Order of two Bloch levels at k = (1, 0, 0) in a base-centred orthorhombic lattice with space group Cmcm

A particle in the infinite continuum has H = −∇² + V, with

V = −0.6 C₁ − 0.8 C₂
C₁ = cos x sin y sin z
C₂ = cos x cos y cos 2z

The coordinates are the phases bᵢ·r of the conventional cell's reciprocal basis, so ∇² = ∂x² + 1.5∂y² + 0.5∂z², with energies in units of ħ²b₁²/2m. Reciprocal vectors G = (h, j, l) have integer entries with h + j even, and |G|² = h² + 1.5j² + 0.5l².

At Bloch vector k = (1, 0, 0), sector A is even under (x, y, z) → (−x, y, z), (x, −y, z + π) and (x, −y, −z). Sector B is even under (x, −y, z + π) and (x, y, −z + π), and odd under (−x, y, z). Bound their lowest levels, E_A and E_B, and Δ = E_B − E_A.

Bounds are rounded outwards (lower ones down, upper ones up). Percentages, and bounds on Δ for this V, come from the printed numbers.

Term by term V ≥ −(0.6×1 + 0.8×1) = −1.4, and subdividing the cell proves V ≥ v = −1.01.

Sector A has symmetrized waves of kinetic energy 1, 1.5, 2, …, of which ten are needed.

function | kinetic energy t | mean square
f₁ = cos x | 1 | 1/2
f₂ = sin y sin z | 2 | 1/4
f₃ = cos x cos 2z | 3 | 1/4
f₄ = cos y cos 2z | 3.5 | 1/4
f₅ = cos 2x sin y sin z | 6 | 1/8
f₆ = cos x cos 2y | 7 | 1/4
f₇ = cos 2x cos y cos 2z | 7.5 | 1/8
f₈ = cos x sin 2y sin z | 7.5 | 1/8
f₉ = cos x cos 2y cos 2z | 9 | 1/8
f₁₀ = cos x sin 2y sin 3z | 11.5 | 1/8

C₁f₁ = (1/2) f₂ + (1/2) f₅
C₂f₁ = (1/2) f₄ + (1/2) f₇
Vf₁ = −0.3 f₂ − 0.4 f₄ − 0.3 f₅ − 0.4 f₇
C₁f₂ = (1/4) f₁ − (1/4) f₃ − (1/4) f₆ + (1/4) f₉
C₂f₂ = −(1/4) f₈ + (1/4) f₁₀
Vf₂ = −0.15 f₁ + 0.15 f₃ + 0.15 f₆ + 0.2 f₈ − 0.15 f₉ − 0.2 f₁₀

So f₁ has energy θ = 1, and squared couplings (after normalization) w₂ = 0.3²/2 = 0.045, w₄ = 0.4²/2 = 0.08, w₅ = 0.3²/4 = 0.0225 and w₇ = 0.4²/4 = 0.04. Orthogonal to f₁ and f₂, H ≥ t + v ≥ 1.5 − 1.01 = 0.49. So E = 0.489 is a lower bound if the Schur complement of H − E on f₁ and f₂ is nonnegative. Each other function lowers that by at most the product of its couplings over t + v − E, which leaves 1/2 × [[a, b], [b, c]], with
a = 0.511 − 0.08/2.001 − 0.0225/4.501 − 0.04/6.001 ≥ 0.4593
c = 0.7555 − 0.01125/1.501 − 0.01125/5.501 − 0.01/6.001 − 0.005625/7.501 − 0.01/10.001 ≥ 0.7425
b = −0.15
As a > 0 and ac ≥ b², E_A ≥ 0.489. From above, f₁ + u f₂ has energy (1 − 0.3 u + u²)/(1 + 0.5 u²), and u = 0.29 gives E_A ≤ 0.957.

Sector B starts at t = 1, 3, 5.5, …, of which 14 are needed.

function | t | mean square
g₁ = sin x | 1 | 1/2
g₂ = sin 2x sin y sin z | 6 | 1/8
g₃ = sin x cos 2y | 7 | 1/4
g₄ = sin 2x cos y cos 2z | 7.5 | 1/8
g₅ = sin x sin 2y sin z | 7.5 | 1/8
g₆ = sin 3x | 9 | 1/2
g₇ = sin x cos 4z | 9 | 1/4
g₈ = sin x sin 2y sin 3z | 11.5 | 1/8
g₉ = sin 3x cos 2y | 15 | 1/4
g₁₀ = sin x cos 2y cos 4z | 15 | 1/8
g₁₁ = sin 3x sin 2y sin z | 15.5 | 1/8
g₁₂ = sin 3x cos 4z | 17 | 1/4
g₁₃ = sin 3x sin 2y sin 3z | 19.5 | 1/8
g₁₄ = sin 3x cos 2y cos 4z | 23 | 1/8

C₁g₁ = (1/2) g₂
C₂g₁ = (1/2) g₄
Vg₁ = −0.3 g₂ − 0.4 g₄
C₁g₄ = −(1/8) g₅ + (1/8) g₈ − (1/8) g₁₁ + (1/8) g₁₃
C₂g₄ = (1/8) g₁ + (1/8) g₃ + (1/8) g₆ + (1/8) g₇ + (1/8) g₉ + (1/8) g₁₀ + (1/8) g₁₂ + (1/8) g₁₄
Vg₄ = −0.1 g₁ − 0.1 g₃ + 0.075 g₅ − 0.1 g₆ − 0.1 g₇ − 0.075 g₈ − 0.1 g₉ − 0.1 g₁₀ + 0.075 g₁₁ − 0.1 g₁₂ − 0.075 g₁₃ − 0.1 g₁₄

Here θ = 1, and w₂ = 0.3²/4 = 0.0225 and w₄ = 0.4²/4 = 0.04. Keeping g₁ and g₄, with E = 0.9882 below 3 − 1.01:
a = 0.0118 − 0.0225/4.0018 ≥ 0.00617
c = 1.62795 − 0.005/5.0018 − (9/6400)/5.5018 − 0.015/7.0018 − (9/6400)/9.5018 − 0.0075/13.0018 − (9/6400)/13.5018 − 0.005/15.0018 − (9/6400)/17.5018 − 0.0025/21.0018 ≥ 1.62319
b = −0.1
As a > 0 and ac ≥ b², E_B ≥ 0.9882. From above, g₁ + u g₄ has energy (1 − 0.2 u + 1.875 u²)/(1 + 0.25 u²), and u = 0.061 gives E_B ≤ 0.9939.

So far 0.0312 ≤ Δ ≤ 0.5049, which already puts A lower. Now let P project on a sector's n functions of least kinetic energy, listed above or not. Ritz's upper bound ignores the rest. Schur's lower bound keeps the couplings to them, but lowers V to −1.01 among them. Aronszajn's lowers W = V + 1.01 ≥ 0 to WP(PWP)⁻¹PW, and also bounds the second level, which Temple's inequality needs.

sector | n | Ritz (upper) | Schur | Aronszajn | Temple | (upper − best lower)/splitting | time
A | 1 | 1.00 | 0.48 | 0.48 | no bound | 707% | 4 ms
A | 3 | 0.957 | 0.895 | 0.898 | 0.620 | 80% | 4 ms
A | 8 | 0.9223 | 0.9147 | 0.9148 | 0.8387 | 10% | 4 ms
A | 18 | 0.915796 | 0.915763 | 0.915763 | 0.914967 | 0.045% | 5 ms
A | 40 | 0.91576601 | 0.91576547 | 0.91576547 | 0.91574411 | 0.00073% | 8 ms
B | 1 | 1.000 | 0.987 | 0.987 | 0.936 | 18% | 4 ms
B | 3 | 1.000 | 0.987 | 0.987 | 0.968 | 18% | 4 ms
B | 7 | 0.989357 | 0.989325 | 0.989326 | 0.989217 | 0.042% | 5 ms
B | 16 | 0.9893346 | 0.9893287 | 0.9893288 | 0.9892891 | 0.0079% | 5 ms
B | 36 | 0.98932913 | 0.98932912 | 0.98932912 | 0.98932910 | 1.4×10⁻⁵% | 7 ms

Hence 0.07356311 ≤ Δ ≤ 0.07356366, and A is lower. Among all the levels at this k (uncertified), E_A is band 1 and E_B is band 2.

First-order perturbation theory gives Δ = 0, missing the splitting. Second order gives 1 − 0.045/1 − 0.08/2.5 − 0.0225/5 − 0.04/6.5 ≈ 0.912346 for A, which is provably too low, by about 4.6% of |Δ|. For B it gives 1 − 0.0225/5 − 0.04/6.5 ≈ 0.989346, which is provably too high, by about 0.023% of |Δ|.

By Hellmann–Feynman, ⟨C⟩ is a level's slope in that term's amplitude. Every term has mean 0 in f₁ and g₁. The means in the converged states are uncertified, and the last column is proved.

term | mean in state A | in state B | Δ without the term
C₁ | 0.15 | 0.02 | [0.0317, 0.0318]
C₂ | 0.09 | 0.02 | [0.0437, 0.0438]